The low levels of Li₆H₂¹⁹⁺ as a piece of the diamond lattice

Nuclei 1–8, of charges 3, 3, 1, 3, 3, 1, 3, 3, are fixed at (0,0,2), (0,2,0), (1,1,1), (1,3,3), (2,0,0), (2,2,2), (3,1,3) and (3,3,1), in units of 0.8/√3. An electron in ℝ³, at distances r₁, …, r₈ from them, has H = −½Δ − 3/r₁ − 3/r₂ − 1/r₃ − 3/r₄ − 3/r₅ − 1/r₆ − 3/r₇ − 3/r₈ in atomic units. Which levels lie below −13.52, and in what order?

Bounds are rounded outwards (lower ones down, upper ones up). Gaps come from the printed bounds.

The point group D₃d makes the sites within {1,2,4,5,7,8} and {3,6} equivalent. Its 6 symmetry sectors are named here by a function that belongs to each, about the centroid, (s) being the invariant one; (x−y) and (x²−y²) are 2-fold. The second level of (s) is called 2(s). One s orbital on each of the 8 sites spans 2×(s), (x−y), (x²−y²) and 2×(xyz).

The table gives the distances Rᵢⱼ and, from their unrounded values, the potential of the other charges Zⱼ and ⟨H⟩ (rounded up) in each nucleus's own 1s orbital.
site | to 1 | to 2 | to 3 | to 4 | to 5 | to 6 | to 7 | to 8 | Σ Zⱼ/Rᵢⱼ | 1s energy
1 | 0 | 1.31 | 0.8 | 1.53 | 1.31 | 1.31 | 1.53 | 2.01 | 12.0 | −16.4
3 | 0.8 | 0.8 | 0 | 1.31 | 0.8 | 0.8 | 1.31 | 1.31 | 19.4 | −14.1

By Birman–Schwinger, the levels below −(5.2)²/2 are as many as the eigenvalues above 5.2 of Σ ZᵢPᵢₙ/n, where Zᵢ is site i's charge and Pᵢₙ projects on its shell n of Sturmians (hydrogen orbitals with exponent 5.2) in the inner product of −½Δ + 13.52. Past shell N, replacing 1/n by 0 can only lower that count, and by 1/(N+1) only raise it. The larger count is finite once 20/(N+1) < 5.2, from N = 3 on. Interval arithmetic gives these numbers of levels in each sector, and of states in all:
N | (s) | (x−y) | (x²−y²) | (xyz) | others | states | time
2 | ≥0 | ≥0 | ≥0 | ≥0 | ≥0 | ≥0 | 6 ms
3 | 0–11 | 0–12 | 0–11 | 0–10 | 0–5 | 0–72 | 20 ms
4 | 1–3 | 0–2 | 0–2 | 0–2 | 0 | 1–13 | 40 ms
6 | 1–2 | 1 | 1 | 1 | 0 | 6–7 | 90 ms
8 | 2 | 1 | 1 | 1 | 0 | 7 | 0.2 s
So exactly 7 states, not counting spin, lie below −13.52.

Moving the exponent from 5.2 until a count changes encloses each level E.
level | N=4 (80 ms) | N=8 (0.3 s) | N=13 (4.0 s) | functions | last gap/(−E)
1(s) | [−21.5, −16.1] | [−19.39, −19.17] | [−19.322, −19.275] | 640 | 0.2%
2(s) | [−17.7, −8.6] | [−14.3, −13.7] | [−14.10, −13.98] | 640 | 0.9%
1(x−y) | [−20.9, −11.8] | [−16.87, −16.29] | [−16.67, −16.53] | 1089 | 0.8%
1(x²−y²) | [−20.8, −9.2] | [−16.13, −15.20] | [−15.83, −15.61] | 1089 | 1%
1(xyz) | [−21.2, −12.5] | [−17.83, −17.36] | [−17.673, −17.577] | 640 | 0.5%
Of 9 pairs of levels in different sectors, these columns order 0, 9 and 9. N = 13 proves 1(s) < 1(xyz) < 1(x−y) < 1(x²−y²) < 2(s).

The first excitation, to 1(xyz), costs between 1.60 and 1.75.

With all lengths times 0.5, N = 13 gives 1(s) in [−34.549, −34.526], 1(xyz) in [−28.274, −28.228], 1(x−y) in [−26.019, −25.974], 1(x²−y²) in [−21.213, −21.117] and 2(s) in [−19.379, −19.366]. So these levels have the same order at both sizes.